Weighted cluster bounds for the extended Hubbard model on the decorated triangular lattice at n = 1

Spin-½ electrons move on an infinite two-dimensional lattice with sites A, B, C and D in each cell. Each cell's bonds, with the far end's cell offset in brackets, are A–B, A–C, A–D, B–A(1,0), C–A(0,1), D–A(1,1). Coordination numbers are 6 for A, and 2 for B, C and D.

  H = Σ_bonds [−t T_ij + V q_i q_j] + Σ_sites (U/2) q_i²,

with T_ij = Σ_σ (c†_iσ c_jσ + h.c.) and q_i = n_i − 1. Here t = 1, V = 1.5 and U = 5. There is n = 1 electron per site, and e is the ground-state energy per site. How well do clusters of 2 to 8 sites bound e from below?

Bounds are rounded outwards (lower ones down, upper ones up), and levels are rounded down unless marked “about”. Unless stated otherwise, gaps and percentages come from the printed numbers.

Single bonds. Sharing each site's terms equally among its bonds writes H as a sum of two-site operators h.
  6 per cell (1 = A, 2 = B): h = −T_12 + 1.5 q_1 q_2 + (5/12) q_1² + 1.25 q_2². Its covalent and even ionic singlets form [[0, −2], [−2, 1/6]]. With N = 0 to 4 electrons the lowest levels are 19/6, −0.25, 1/12 − (1/12)√577 ≥ −1.9185, −0.25 and 19/6.
The minima add, so e ≥ 6 × (−1.9185)/4 ≥ −2.8778.

Upper bounds come from trial states. Uncorrelated sites, filled at random so as to minimize just the on-site terms, have energy 0. A Hartree–Fock state (local spins up to 0.41, a net spin of 0.25 per site) gives e ≤ −0.6607. Separate strips holding 8/9 of the bonds, in matrix-product states of bond dimension 120, give e ≤ −0.6376. A gap is the distance from a lower bound to −0.6607, relative to the energy 0.6607 gained over the uncorrelated sites.

Anderson's clusters. Averaging a ground state over the lattice's symmetries keeps its energy and gives equivalent terms equal means. The equivalent sites are B ~ C ~ D. So if a cluster operator h has the same total coefficient, for each type of term, as one cell of H, then 4e = ⟨h⟩, which is at least the lowest level λ of h over all sectors of particle number and Sᶻ. Particle–hole symmetry makes a chemical potential unnecessary. A cluster's means refer to the lowest state of h, or to a mixture if there are several. The table gives the lower bound on e when each total is shared equally, and when the shares are optimized. Sites are named by position, so B10 is site B of cell (1,0).
row | sites | shape | bonds | largest sector | equal weights | optimized | gap | seconds
(a) | A00 B00 D00 | path | 2 | 9 | −1.7737 | −1.7737 | 168% | 0.3
(b) | A00 B00 A10 | path | 2 | 9 | −1.5815 | −1.5815 | 139% | <0.1
(c) | A00 B00 C00 D00 | star | 3 | 36 | −1.3572 | −1.3572 | 105% | <0.1
(d) | A00 B00 D00 A10 | path | 3 | 36 | −1.7770 | −1.5670 | 137% | 0.1
(e) | A00 B00 D00 A10 C10 | path | 4 | 100 | −1.5919 | −1.4441 | 119% | 0.1
(f) | A00 B00 D00 A10 A11 | path | 4 | 100 | −1.4851 | −1.4063 | 113% | 0.1
(g) | A00 B00 D00 A10 C10 A11 | 6-ring | 6 | 400 | −1.4030 | −1.4030 | 112% | 0.1
(h) | A00 B00 C00 D00 A01 B01 A11 | 6-ring, one dangling site | 7 | 1225 | −1.3280 | −1.1880 | 80% | 2
(i) | D00 B01 C10 A11 B11 C11 D11 | star | 6 | 1225 | −0.8665 | −0.8665 | 31% | 0.5
(j) | A00 B00 C00 D00 A01 B01 C10 A11 | 6-ring, two dangling sites | 8 | 4900 | −1.2573 | −1.1339 | 72% | 16
(k) | A00 D00 B01 C10 A11 B11 C11 D11 | tree | 7 | 4900 | −1.0926 | −0.8146 | 23% | 7
With equal weights (d), (e), (f), (g), (j) and (k) each lose to some smaller cluster. At equal size, optimized (i) beats (h) and (k) beats (j) despite having fewer bonds.

Number the sites as listed, from 1. Row (d) has bonds 12 13 24. Its optimized weights round to
  h = −3 T_12 − 1.42 T_13 − 1.58 T_24 + 2.74 q_1² − 0.24 q_4² + 5.81 q_2² + 1.69 q_3² + 4.5 q_1 q_2 + 2.12 q_1 q_3 + 2.38 q_2 q_4.
With 0, 1, 2, … electrons the lowest levels are about 19.00, 4.35, −3.62, −5.78, −6.268, −5.78, −3.62, 4.35, 19.00. The proved minimum gives e ≥ −6.2679/4 ≥ −1.5670.

Row (e) has bonds 12 13 24 45. Its optimized weights round to
  h = −4.22(T_12 + T_24)/2 − 1.78(T_13 + T_45)/2 + 2.5(q_1² + q_4²)/2 + 7.22 q_2² + 0.28(q_3² + q_5²)/2 + 7.97(q_1 q_2 + q_2 q_4)/2 + 1.03(q_1 q_3 + q_4 q_5)/2.
The levels are about 19.00, 2.94, −2.77, −4.43, −5.71, −5.776, −5.71, −4.43, −2.77, 2.94, 19.00. The proved minimum gives e ≥ −5.7762/4 ≥ −1.4441.

Row (f) has bonds 12 13 24 35. Its optimized weights round to
  h = −4.08(T_12 + T_13)/2 − 1.92(T_24 + T_35)/2 + 1.77 q_1² + 0.73(q_4² + q_5²)/2 + 7.5(q_2² + q_3²)/2 + 5.05(q_1 q_2 + q_1 q_3)/2 + 3.95(q_2 q_4 + q_3 q_5)/2.
The levels are about 19.00, 8.42, −0.05, −4.03, −5.626, −5.625, −5.626, −4.03, −0.05, 8.42, 19.00. The proved minimum gives e ≥ −5.6257/4 ≥ −1.4065. A separate certificate, not shown, has less rounded coefficients, and its own minimum over all particle numbers gives −1.4063.

Row (k) has bonds 12 25 35 45 56 57 58. In its certificate, h is the sum over rows of the coefficient times the average of the operators.
operators | equal share | mean at equal shares (uncertified) | optimized coefficient, rounded
T_ij, total −6:
  T_12 | 1/7 | 1.83 | −0.33
  T_25 | 1/7 | 0.50 | −1.71
  T_35, T_45, T_56, T_57, T_58 | 5/7 | 0.82 | −3.96
q_i² on A, total 2.5:
  q_1² | 1/2 | 0.35 | −0.08
  q_5² | 1/2 | 0.46 | 2.58
q_i² on B, C and D, total 7.5:
  q_2² | 1/6 | 0.37 | 5.44
  q_3², q_4², q_6², q_7², q_8² | 5/6 | 0.12 | 2.06
q_i q_j, total 9:
  q_1 q_2 | 1/7 | −0.33 | 2.2
  q_2 q_5 | 1/7 | −0.09 | 1.12
  q_3 q_5, q_4 q_5, q_5 q_6, q_5 q_7, q_5 q_8 | 5/7 | −0.09 | 5.68
The levels are about 19.00, 7.98, −0.18, −3.21, −3.265, −3.21, −2.98, −3.256, −3.259, −3.256, −2.98, −3.21, −3.265, −3.21, −0.18, 7.98, 19.00. The proved minimum gives e ≥ −3.2652/4 = −0.8163. A separate certificate with less rounded coefficients gives −0.8146. Equal weights let ⟨T_12⟩ exceed ⟨T_25⟩ by 1.33, and the optimum brings both to about 0.76.

Reweighting (k) gains 0.2780, or 64% of its gap at equal weights. By the unrounded bounds of separate runs, reweighting only q_i² gives 73% of that gain, only T_ij gives 47% and only q_i q_j gives 32%. Reweighting all but q_i² gives 50%, all but T_ij gives 88% and all but q_i q_j gives over 99%.

The gap 0.1539 of (k) splits among the terms of H by the difference of their uncertified means:
term | coefficient per site | mean in the bound | in the best trial state | part of the gap
T_ij | −1.5 | 0.764 | 0.703 | 0.092
q_i² on A | 0.625 | 0.388 | 0.383 | −0.003
q_i² on B, C and D | 1.875 | 0.128 | 0.157 | 0.054
q_i q_j | 2.25 | −0.067 | −0.062 | 0.011

Result: −0.8146 ≤ e ≤ −0.6607, a gap of 23%. The lower bound comes from the separate certificate for row (k).